Boundary terms in a cluster bound for the extended Hubbard model on a two-dimensional net with triangles, 8-rings and three sites per cell at n = 1

Spin-½ electrons move on an infinite two-dimensional lattice with sites A, B and C in each cell. Each cell's bonds, with the far end's cell offset in brackets, are of five types:
  α: A–C
  β: B–C
  γ: B–C(1,0), C–B(1,0)
  δ: C–C(1,0)
  ζ: A–A(1,1)
Coordination numbers are 3 for A and B, and 6 for C.

  H = Σ_bonds [−t T_ij + V q_i q_j] + Σ_sites (U/2) q_i²,

with T_ij = Σ_σ (c†_iσ c_jσ + h.c.) and q_i = n_i − 1. Here t = 1, V = 1 and U = 10. There is n = 1 electron per site, and e is the ground-state energy per site.

Take the cluster A00 B00 C00 C10 A11, with sites numbered 1 to 5 in that order. Sites are named by position, so B10 is site B of cell (1,0). Which equalities between the means of equivalent operators raise its lower bound on e most, starting from equal weights?

Bounds are rounded outwards (lower ones down, upper ones up). Gaps and percentages come from the printed numbers.

Averaging a ground state over the lattice's symmetries keeps its energy and gives equivalent terms equal means. So if a cluster operator h has the same total coefficient, for each type of term, as one cell of H − μ Σ q_i, then 3e = ⟨h⟩, which is at least the lowest level λ of h over all sectors of particle number and Sᶻ. Each bound has its own best μ, and a cluster's means refer to a mixture of the lowest states of h with the right density. The cluster has the bonds α 13, β 23, γ 24, δ 34, ζ 15. Equal weights give
  h = −(T_13 + T_15 + T_23 + T_34) − 2 T_24 + 2.5(q_1² + q_3² + q_4² + q_5²) + 5 q_2² + (q_1 q_3 + q_1 q_5 + q_2 q_3 + q_3 q_4) + 2 q_2 q_4 − μ[0.5(q_1 + q_3 + q_4 + q_5) + q_2],
and e ≥ −1.2256 at μ ≈ 0.45. The largest sector has 100 states. Some of the means that should agree are (uncertified)
  q_1² 0.203, q_5² 0.113;
  q_3² 0.155, q_4² 0.248;
  q_3 0.030, q_4 −0.055.

Upper bounds come from trial states. Uncorrelated sites, filled at random so as to minimize just the on-site terms, have energy 0. A Hartree–Fock state in a doubled cell (local spins up to 0.46, hardly any net spin) gives e ≤ −0.3619. Separate strips holding 5/6 of the bonds, in matrix-product states of bond dimension 50, give e ≤ −0.3549. A gap is the distance from a lower bound to −0.3619, relative to the energy 0.3619 gained over the uncorrelated sites.

If operators F and G are equivalent in the lattice, a multiple of F − G may be added to h, and the best one forces ⟨F⟩ = ⟨G⟩. We write X_ij = Σ_σ (c†_iσ c_jσ + h.c.)(n_i,−σ − ½). For the five types of operator whose means disagree most, among simple ones on up to three orbitals, imposing just the most violated relation gives
  X_34 − X_43, with mean 0.154: e ≥ −1.2094;
  q_4² − q_3², with mean 0.093: e ≥ −1.2077;
  q_1² − q_5², with mean 0.090: e ≥ −1.1871;
  q_3 − q_4, with mean 0.085: e ≥ −1.2132;
  q_3 q_4² − q_4 q_3², with mean 0.059: e ≥ −1.2117.
Each step below makes such trials and keeps the best, reoptimizing all coefficients. An arrow is a translation, and ~ another symmetry.
step | F | G | their sites | ⟨F⟩, ⟨G⟩ before | both after | lower bound | its rise as a share of the starting gap
1 | q_1² | q_5² | A00 → A11 | 0.203, 0.113 | 0.173 | −1.1871 | 4.5%
2 | q_4² | q_3² | C10 → C00 | 0.251, 0.124 | 0.204 | −1.1499 | 4.3%
3 | X_34 | X_43 | C00 C10 ~ C10 C00 | 0.099, −0.049 | 0.014 | −1.1354 | 1.7%
4 | q_5 | q_1 | A11 → A00 | 0.047, 0.006 | 0.021 | −1.1346 | 0.1%
5 | q_3 | q_4 | C00 → C10 | −0.010, −0.032 | −0.029 | −1.1339 | 0.1%
6 | X_15 | X_51 | A00 A11 ~ A11 A00 | 0.043, 0.016 | 0.029 | −1.1333 | 0.1%

At step 2 the largest mismatch, 0.168 between X_34 and X_43, would have gained 0.0177, against 0.0372 for the one kept. Steps 3 and 6 bring in operators that h did not contain. Rounded to three decimals, the final certificate, at μ = 1.276, adds to h
  2.361(q_1² − q_5²) + 1.525(q_4² − q_3²) + 0.44(X_34 − X_43) + 0.384(q_5 − q_1) + 0.248(q_3 − q_4) + 0.136(X_15 − X_51).
With 0, 1, 2, … electrons the lowest levels are about 24.83, 13.81, 5.51, −1.23, −2.98, −3.400, −3.374, −1.87, 2.39, 8.72, 17.17. The proved minimum gives e ≥ −3.3997/3 ≥ −1.1333.

Optimizing the weights of H's terms imposes 4 relations and gives −1.1413. Whole families add to that:
family | more relations | lower bound | share of that gap closed
+ X_ij | 2 | −1.1333 | 1.0%
+ q_i q_j² | 2 | −1.1351 | 0.8%
+ the families on up to two orbitals together | 4 | −1.1332 | 1.0%
The single families' largest mismatches at the optimized weights are X_34 0.066 against X_43 −0.030; q_3 q_4² 0.006 against q_4 q_3² −0.021.
The last row took <0.1 s from a warm start, and the six chosen relations reach 99.9% of its gain over their starting point.

The gap 0.7713 of the best bound splits among the terms of H by the difference of their uncertified means:
term | coefficient per site | mean in the bound | in the best trial state | part of the gap
q_i² on A | 5/3 | 0.1995 | 0.0691 | −0.217
q_i² on B | 5/3 | 0.1820 | 0.0682 | −0.190
q_i² on C | 5/3 | 0.1985 | 0.0907 | −0.180
T_ij on α bonds | −1/3 | 0.9678 | 0.4237 | 0.181
q_i q_j on α bonds | 1/3 | −0.0801 | −0.0224 | 0.019
T_ij on β bonds | −1/3 | 0.2059 | 0.3990 | −0.064
q_i q_j on β bonds | 1/3 | −0.0154 | −0.0207 | −0.002
T_ij on γ bonds | −2/3 | 1.4559 | 0.4166 | 0.693
q_i q_j on γ bonds | 2/3 | −0.1612 | −0.0219 | 0.093
T_ij on δ bonds | −1/3 | 0.4448 | 0.0393 | 0.135
q_i q_j on δ bonds | 1/3 | −0.0304 | −0.0009 | 0.010
T_ij on ζ bonds | −1/3 | 1.2038 | 0.4212 | 0.261
q_i q_j on ζ bonds | 1/3 | −0.1169 | −0.0222 | 0.032

Result: −1.1332 ≤ e ≤ −0.3619, a gap of 213%. The lower bound comes from adding the families on up to two orbitals together, by a separate certificate that is not shown.